Critical couplings of the finite-range well (1 − √r)/r, from Birman–Schwinger traces

In the continuum in three dimensions, H = −∇² − g v(r) (ħ = 1, mass ½), with v(r) = (1 − √r)/r for r < 1 and v = 0 beyond. Bound states with ℓ = 0 appear at couplings g₁ < g₂ < …. Bound the first two from the sums Tₙ = Σⱼ gⱼ⁻ⁿ, then repeat for ℓ = 1 and for ℓ = 2.

Bounds are rounded outwards (lower ones down, upper ones up). Percentages come from the printed numbers.

At zero energy the radial function is f, with f″ + 2f′/r = −g v f and f(0) = 1. It joins 1/r at r = 1 when the Jost function D(g) = f(1) + f′(1) vanishes. In f = Σ(−g)ⁿfₙ, with f₀ = 1, the step from v fₙ to fₙ₊₁ turns r^p into r^(p+2)/((p + 2)(p + 3)). With D = Σ(−g)ⁿdₙ, so that dₙ₊₁ = ∫₀¹ r v fₙ dr:

v f₀ = 1/r − 1/√r
f₁ = r/2 − 4r^(3/2)/15
d₁ = 1 − 2/3 = 1/3 ≈ 0.3333333
v f₁ = 1/2 − 23√r/30 + 4r/15
f₂ = r²/12 − 46r^(5/2)/525 + r³/45
d₂ = 1/4 − 23/75 + 4/45 = 29/900 ≈ 0.03222222
v f₂ = r/12 − 359r^(3/2)/2100 + 173r²/1575 − r^(5/2)/45
f₃ = r³/144 − 359r^(7/2)/33075 + 173r⁴/31500 − 4r^(9/2)/4455
d₃ = 1/36 − 359/7350 + 173/6300 − 2/405 = 289/198450 ≈ 0.001456286
d₄ ≈ 0.00003795023, d₅ ≈ 6.421411×10⁻⁷, d₆ ≈ 7.616354×10⁻⁹

Decimals are shown rounded, and later steps use unrounded values. D is the determinant Π(1 − g/gⱼ) of a positive kernel, so T₁ = d₁, T₂ = d₁T₁ − 2d₂, and so on by Newton's identities:

T₂ = 1/9 − 29/450 = 7/150 ≈ 0.04666667
T₃ = 7/450 − 29/2700 + 289/66150 = 9/980 ≈ 0.009183673
T₄ = 3/980 − 203/135000 + 289/595350 − 2187067/14407470000 ≈ 0.001891149
T₅ ≈ 0.0003929852, T₆ ≈ 0.00008182944

Positivity means Tₙ^(−1/n) < g₁ < Tₙ₋₁/Tₙ. By Bonferroni's inequalities, the first zero of D cut off at order n is a lower bound for odd n and an upper one for even n. A validated node count gives 4.7994985 < g₁ < 4.7994986, and brackets give each printed bound's relative error, from the middle of that interval.

n | Tₙ^(−1/n) | Tₙ₋₁/Tₙ | zero at order n
1 | 3.00 (37%) | none | 3.00 (37%)
2 | 4.62 (3.7%) | 7.15 (49%) | none
3 | 4.775 (0.51%) | 5.09 (6.1%) | 4.65 (3.1%)
4 | 4.7953 (0.087%) | 4.857 (1.2%) | 4.814 (0.30%)
5 | 4.79871 (0.016%) | 4.813 (0.28%) | 4.79868 (0.017%)
6 | 4.79934 (0.0033%) | 4.8025 (0.063%) | 4.799534 (0.00074%)

Four traces also define a 2×2 Ritz problem, (T₁ − gT₂)(T₃ − gT₄) = (T₂ − gT₃)², or g² − 51.56481g + 225.7293 = 0. Its roots G₁ ≈ 4.830005 and G₂ ≈ 46.735 give g₁ ≤ 4.831, 1.8 times closer than T₃/T₄, and g₂ ≤ 46.8. Taking G₂⁻⁴ ≈ 2.10×10⁻⁷ out of T₄ raises that trace's bound from 4.79533 to g₁ ≥ 4.79546, which removes 3.1% of its error. Taking G₁⁻² ≈ 0.042865 out of T₂ gives g₂ ≥ 16.2, which is 19% below the node count's g₂ ≈ 19.950.

For ℓ = 1, the divisor is (p + 2)(p + 5) and D = f(1) + f′(1)/3:
v f₀ = 1/r − 1/√r
f₁ = r/4 − 4r^(3/2)/27
d₁ = 1/3 − 2/9 = 1/9 ≈ 0.1111111
v f₁ = 1/4 − 43√r/108 + 4r/27
f₂ = r²/40 − 43r^(5/2)/1485 + 2r³/243
d₂ = 1/24 − 43/810 + 4/243 = 49/9720 ≈ 0.005041152
v f₂ = r/40 − 641r^(3/2)/11880 + 497r²/13365 − 2r^(5/2)/243
f₃ = r³/720 − 641r^(7/2)/270270 + 71r⁴/53460 − 8r^(9/2)/32805
d₃ = 1/360 − 641/124740 + 497/160380 − 4/6561 = 2593/20207880 ≈ 0.0001283163
d₄ ≈ 2.109339×10⁻⁶
T₂ = 1/81 − 49/4860 = 11/4860 ≈ 0.002263374
T₃ = 11/43740 − 49/87480 + 2593/6735960 = 257/3367980 ≈ 0.00007630687
T₄ = 257/30311820 − 539/47239200 + 2593/181870920 − 2194349/260075415600 ≈ 2.888533×10⁻⁶
Then g² − 207.2972g + 4692.632 = 0, so 24.25 ≤ g₁ ≤ 25.9 and, from T₃, 37.8 ≤ g₂ ≤ 182.

For ℓ = 2, the divisor is (p + 2)(p + 7) and D = f(1) + f′(1)/5:
v f₀ = 1/r − 1/√r
f₁ = r/6 − 4r^(3/2)/39
d₁ = 1/5 − 2/15 = 1/15 ≈ 0.06666667
v f₁ = 1/6 − 7√r/26 + 4r/39
f₂ = r²/84 − 14r^(5/2)/975 + r³/234
d₂ = 1/60 − 7/325 + 4/585 = 23/11700 ≈ 0.001965812
v f₂ = r/84 − 239r^(3/2)/9100 + 109r²/5850 − r^(5/2)/234
f₃ = r³/2016 − 239r^(7/2)/270725 + 109r⁴/210600 − 2r^(9/2)/20007
d₃ = 1/1260 − 239/159250 + 109/117000 − 1/5265 = 1783/51597000 ≈ 0.00003455627
d₄ ≈ 4.112555×10⁻⁷
T₂ = 1/225 − 23/5850 = 1/1950 ≈ 0.0005128205
T₃ = 1/29250 − 23/175500 + 1783/17199000 = 1/147000 ≈ 6.802721×10⁻⁶
T₄ = 1/2205000 − 23/22815000 + 1783/773955000 − 18094333/10999448460000 ≈ 1.041357×10⁻⁷
Then g² − 484.6826g + 26737.61 = 0, so 55.6 ≤ g₁ ≤ 63.5 and, from T₃, 70.1 ≤ g₂ ≤ 422.

In these two cases node counts give g₁ ≈ 24.596 and 57.741, and g₂ ≈ 51.948 and 97.113, so g₂/g₁ goes from 4.16 to 2.11 and 1.68. Bargmann's 1/T₁ now falls short of g₁ by 63% and 74%, and T₂^(−1/2) by 15% and 24%. Since 46.8 < 55.6, the second ℓ = 0 level binds before the first ℓ = 2 level.